60 + 12 unequal charges on the sphere S² with the logarithmic repulsion −ln r

72 classical particles lie on the unit sphere in ℝ³: 60 of kind A with charge q = 1 and 12 of kind B with charge q = 2. A pair at chord distance r has the energy qq′ times −ln r. Enclose the lowest total energy E₀.

Bounds are rounded outwards (lower ones down, upper ones up). Unless stated otherwise, gaps come from the printed bounds.

With t = x·y = 1 − r²/2, two unit charges have f(t) = −½ ln(2 − 2t). The zonal polynomials of S² are P₁ = t, P₂ = (3t² − 1)/2, P₃ = (5t³ − 3t)/2, P₄ = (35t⁴ − 30t² + 3)/8, … By the addition theorem, Σ_ij z_i z_j P_k(t_ij) ≥ 0 for any weights z.

First take z = q. Then any h = Σ c_k P_k ≤ f with c₁, c₂, … ≥ 0 gives E₀ ≥ [7056c₀ − 108h(1)]/2, as Σq = 84 and Σq² = 108. That is the Delsarte–Yudin problem for M = 196/3 ≈ 65.333 equal particles. If their low multipoles vanished, a particle's partners would have Σ t^j = M⟨t^j⟩ − 1, with the uniform average ⟨t^j⟩, that is −1, 20.7778, −1, 12.0667, −1, 8.3333, … The best h of degree m touches f at the nodes t of their Gauss or Radau rule, with weights w, and proves 54 Σ w f. The table skips some m, and uses the unrounded t and w.
m | t (w) | f(t) | lower bound
1 | −0.016 (64.33) | −0.3543 | −1231
2 | −1 (16.07), 0.312 (48.26) | −0.6931, −0.1594 | −1017
3 | −0.584 (32.12), 0.552 (32.21) | −0.5767, 0.05467 | −906
4 | −1 (7.13), −0.302 (32.91), 0.662 (24.29) | −0.6931, −0.4786, 0.1954 | −861.1
5 | −0.779 (17.81), −0.018 (28.51), 0.744 (18.01) | −0.6345, −0.3557, 0.3345 | −832.7
14 | −1 (0.58), −0.928 (4.2), …, 0.309 (12.05), 0.647 (9.73), 0.890 (5.93) | −0.6931, −0.6748, …, −0.1618, 0.1739, 0.7560 | −797.19

A single h touches f at the same t for all pairs, whatever their charges. Instead give pairs of the kinds a and b their own h_ab = c_ab + Σ G_k[a, b] P_k ≤ f. If the matrices G_k are positive semidefinite, each multipole term T_k = ½ Σ_ij q_i q_j G_k[a_i, a_j] P_k(t_ij) is nonnegative, and E is a constant plus Σ_pairs qq′(f − h_ab) + Σ T_k. A certificate of degree 4, checked in interval arithmetic, is
h_AA = −0.2302 + 0.666 P₁ + 0.29 P₂ + 0.141 P₃ + 0.054 P₄
h_AB = −0.2306 + 0.661 P₁ + 0.283 P₂ + 0.133 P₃ + 0.048 P₄
h_BB = −0.2312 + 0.657 P₁ + 0.277 P₂ + 0.126 P₃ + 0.044 P₄
The G_k pass an exact positivity test, with determinants 0.00064, 0.00024, 7.7×10⁻⁵, 7.2×10⁻⁵. The constant is qq′c_ab for each pair, less ½q² Σ_k G_k[a, a] for each particle:
E₀ ≥ 1770 × (−0.2302) + 1440 × (−0.2306) + 264 × (−0.2312) − 30 × 1.151 − 24 × 1.104 = −861.5808.

Semidefinite programs give the best certificates. The middle columns are the dual optimum's nearest shell with at least 0.05 partners, as t (partners), and are uncertified.
degree | A around A | A around B | B around B | lower bound | seconds
1 | −0.009 (59) | −0.021 (60) | −0.033 (11) | −1231 | 0.05
2 | 0.322 (44.62) | 0.305 (44.1) | 0.288 (8.72) | −1017 | 0.06
4 | 0.674 (23.12) | 0.652 (20.48) | 0.629 (5.34) | −860.9 | 0.2
9 | 0.88 (8.73) | 0.85 (3.73) | 0.817 (4.19) | −799.99 | 0.4
15 | 0.914 (4.51) | 0.873 (6.39) | 0.823 (0.9) | −795.686 | 0.6
24 | 0.915 (4.38) | 0.875 (6.28) | 0.829 (0.75) | −795.598 | 1.2

The best of 800 numerical descents (point group C1) has its nearest pairs in these ranges (up to four in a row).
pairs | t (partners) | energy of all such pairs
A around A | 0.93 to −1 (59) | −383.4508
A around B | 0.89 to −1 (60) | −346.6607
B around B | 0.83 to 0.81 (1.33), 0.62 to 0.49 (1.67), 0.36 to 0.12 (2), 0.06 to −0.06 (0.83) | −65.3244
So −795.598 ≤ E₀ ≤ −795.435. Relative to the correlation energy (the 124.4 saved over random positions), the gap is 1.4% with a single h of degree 14, and with matrices 350% at degree 1, 178% at 2, 53% at 4, 3.7% at 9, 0.20% at 15 and 0.13% at 24.

From unrounded values, the last gap comes from f − h on AA pairs (34%), f − h on AB pairs (15%), T₁₆ (5%), T₁₄ (5%) and other terms, each no larger (41% in all). In the degree-24 certificate, the top eigenvectors of G₁, G₂, …, times the charges, weight a B 1.98, 1.93, 1.86, 1.76, 1.64, 1.49, 1.32, 1.12 times as much as an A, against the charge ratio 2.